Moment hierarchy for the transverse-field Ising antiferromagnet on the square-kagome lattice with the diameters of its octagons, J = (1, 1, 1, 1), h = 2

Spins 1/2 with Pauli matrices X, Y, Z sit on the infinite square-kagome lattice with the diameters of its octagons. Its 2D cell has six sites (A1, A2, B1 to B4), and B3(0,1) is B3 shifted by (0,1) cells. Each cell's 16 bonds form four symmetry classes:
class 1, J₁ = 1: A1–B1, A1–B2, A1–B3(0,1), A1–B4(0,1), A2–B1, A2–B2(−1,0), A2–B3, A2–B4(−1,0) (making a connected net)
class 2, J₂ = 1: B1–B2, B1–B3, B2–B4, B3–B4 (making squares)
class 3, J₃ = 1: A1–A1(1,0), A2–A2(0,1) (diameters, making chains)
class 4, J₄ = 1: B1–B4(−1,1), B2–B3(1,1) (diameters, making dimers)
H = Σ J ZᵢZⱼ − h Σ Xᵢ counts each bond once, with h = 2. Bound the ground-state energy per site, e.

Bounds and proved ranges are rounded outwards (lower ends down, upper ends up). Gaps and percentages come from the printed numbers.

Let z₁, z₂, z₃, z₄ be the means of ⟨ZZ⟩ over each class and x(A), x(B) those of ⟨X⟩ over each letter's sites. Then e = (4/3)z₁ + (2/3)z₂ + (1/3)z₃ + (1/3)z₄ − (2/3)x(A) − (4/3)x(B). Squares give a first bound. Products are symmetrized, so that anticommuting strings cancel, and a string outside H is bounded by ±1.
Call A1 site 0 and B1, B2, B3(0,1), B4(0,1), A1(1,0), A1(−1,0) sites 1 to 6, with T₁ = Z₀Z₁+Z₀Z₂+Z₀Z₃+Z₀Z₄, T₂ = Z₀Z₅+Z₀Z₆ and T₃ = X₀. For V = −1.47 − 0.18 T₁ − 0.25 T₂ + T₃,
  0 ≤ V² = 2.1609 + 0.5292 T₁ + 0.735 T₂ − 2.94 T₃ + 0.0324 T₁² + 0.09 T₁T₂ − 0.36 T₁T₃ + 0.0625 T₂² − 0.5 T₂T₃ + T₃².
On average T₁ = 4z₁, T₂ = 2z₃, T₃ = x(A), T₁² ≤ 12 + 4z₂, T₁T₂ ≤ 8, T₁T₃ = 0, T₂² ≤ 4, T₂T₃ = 0 and T₃² = 1, so 2.1168 z₁ + 0.1296 z₂ + 1.47 z₃ − 2.94 x(A) ≥ −4.5197.
Call B1 site 0 and A1, A2, B2, B3, B4(−1,1) sites 1 to 5, with T₁ = Z₀Z₁+Z₀Z₂, T₂ = Z₀Z₃+Z₀Z₄, T₃ = Z₀Z₅ and T₄ = X₀. For V = −1.42 − 0.26 T₁ − 0.23 T₂ − 0.26 T₃ + T₄,
  0 ≤ V² = 2.0164 + 0.7384 T₁ + 0.6532 T₂ + 0.7384 T₃ − 2.84 T₄ + 0.0676 T₁² + 0.1196 T₁T₂ + 0.1352 T₁T₃ − 0.52 T₁T₄ + 0.0529 T₂² + 0.1196 T₂T₃ − 0.46 T₂T₄ + 0.0676 T₃² − 0.52 T₃T₄ + T₄².
On average T₁ = 2z₁, T₂ = 2z₂, T₃ = z₄, T₄ = x(B), T₁² ≤ 4, T₁T₂ ≤ 2 + 2z₁, T₁T₃ ≤ 2, T₁T₄ = 0, T₂² ≤ 4, T₂T₃ ≤ 2, T₂T₄ = 0, T₃² = 1, T₃T₄ = 0 and T₄² = 1, so 1.716 z₁ + 1.3064 z₂ + 0.7384 z₄ − 2.84 x(B) ≥ −4.3148.
Multiplying by 0.2268 and 0.4695 and adding gives e ≥ −3.05087 + R, with the remainder R = 0.04759 z₁ + 0.02392 z₂ − 0.00007 z₃ − 0.01335 z₄ + 0.00013 x(A) + 0.00005 x(B) (rounded away from zero). Since z₁ ≥ −1, z₂ ≥ −1, z₃ ≤ 1, z₄ ≤ 1, x(A) ≥ −1 and x(B) ≥ −1, R ≥ −0.08511. So e ≥ −3.1360.

Any state bounds e from above. These repeat a unit along the given cell vectors, perhaps with commuting or disjoint gates on top, so that interval arithmetic can evaluate them on the infinite lattice.
optimized unit | repeated by | e ≤
twelve unentangled spins | (1,1) (1,−1) | −2.2192
twelve spins with 32 commuting gates exp(−iθSᶻSᶻ), one a bond, in local axes | (1,1) (1,−1) | −2.2979
one 12-site cluster | (1,1) (1,−1) | −2.2674
one 12-site cluster joined by three 4-site gates | (1,1) (1,−1) | −2.2972

The matrix ⟨P†Q⟩ over any list of operators is positive semidefinite in every state. A ground state averaged over symmetries keeps its energy, so entries can be equated under translations and 8 point operations, and many vanish or coincide by spin symmetries and time reversal. Optimizing over the remaining entries, or moments, is a semidefinite program, whose dual certificate is verified in interval arithmetic. Lists are centred on A1 and B1, with 1 included, and reach is the sum of an operator's sites' distances from the centre, in bonds. For example, with A1, B1, A1(1,0), B2 as sites 0 to 3, the matrix's real part includes
P \ Q | Z₀ | Z₁ | Z₂ | Z₃ | iY₀
Z₀ | 1 | z₁ | z₃ | z₁ | x(A)
Z₁ | z₁ | 1 | ⟨Z₁Z₂⟩ | z₂ | 0
Z₂ | z₃ | ⟨Z₁Z₂⟩ | 1 | ⟨Z₂Z₃⟩ | 0
Z₃ | z₁ | z₂ | ⟨Z₂Z₃⟩ | 1 | 0
iY₀ | x(A) | 0 | 0 | 0 | 1

rung | operators added (how many at each centre) | moments | e ≥ | relative gap to −2.2979 | seconds
1 | X, Y, Z to reach 1 (21+18); H's own bond strings to reach 1 (6+5) | 58 | −2.4739 | 7.7% | <0.1
2 | X, Y, Z to reach 2 (75+63); H's own bond strings to reach 4 (46+36) | 479 | −2.4086 | 4.8% | 0.3
3 | other Pauli strings on bonds to reach 2 (64+56) | 1140 | −2.3638 | 2.9% | 1
4 | X, Y, Z to reach 4 (333+282); H's own bond strings to reach 6 (110+96) | 4111 | −2.3482 | 2.2% | 34

Starting from rung 3's −2.3638, each group of operators is either dropped or extended by one shell, and the extensions' gains were used to choose rung 4:
operators | e ≥ if dropped | next reach (how many) | moments | e ≥ if extended
X, Y, Z | −2.4209 | 3 (171+147) | 1964 | −2.3523
H's own bond strings | −2.3780 | 5 (88+77) | 1710 | −2.3635
other Pauli strings on bonds | −2.4086 | not run | – | –
Dropping X, Y, Z costs most, 0.0571 or 87% of that rung's gap. Of the extensions that were run, that of X, Y, Z gains most, 0.0115 or 17% of that rung's gap.

Rung 4 raises the −3.1360 worked out above to −2.3482, with a separate certificate that isn't printed. So −2.3482 ≤ e ≤ −2.2979, which is 0.0787 to 0.1290 below the unentangled state's −2.2192. Minimizing and maximizing a mean under rung 3 and e ≤ −2.2979 bounds it too.
symmetry-averaged mean | rung 4, uncertified | best trial state | proved range
z₁ | −0.291 | −0.288 | −0.440 to −0.082
z₂ | −0.153 | −0.093 | −0.551 to 0.061
z₃ | −0.557 | −0.588 | not run
z₄ | −0.412 | −0.350 | not run
x(A) | 0.678 | 0.635 | not run
x(B) | 0.813 | 0.837 | 0.623 to 0.943
ZZ on A1–B3 (2 steps) | 0.210 | not run | −0.158 to 0.438
ZZ on A1–A2 (2 steps) | 0.005 | not run | −0.138 to 0.167
ZZ on A1–A1(0,1) (3 steps) | −0.413 | not run | −0.892 to 0.595
ZZ on A1–B3(1,0) (3 steps) | −0.207 | not run | not run
ZZ on A1–B1(0,−1) (4 steps) | 0.195 | not run | not run

At other values of h, rung 3 and a state with commuting gates, its repeating unit and angles chosen afresh for each row, give these bounds, beside some of the rung's uncertified means:
h | e ≥ | e ≤ | relative gap | x(A) | x(B) | ZZ on A1–B3
0.5 | −1.4453 | −1.4297 | 1.1% | 0.20 | 0.49 | 0.45
1 | −1.6887 | −1.6485 | 2.4% | 0.41 | 0.64 | 0.40
1.5 | −2.0002 | −1.9435 | 2.9% | 0.57 | 0.73 | 0.31
2.5 | −2.7740 | −2.7156 | 2.2% | 0.82 | 0.88 | 0.13
3 | −3.2197 | −3.1861 | 1.1% | 0.90 | 0.93 | 0.07
4 | −4.1607 | −4.1468 | 0.34% | 0.95 | 0.96 | 0.03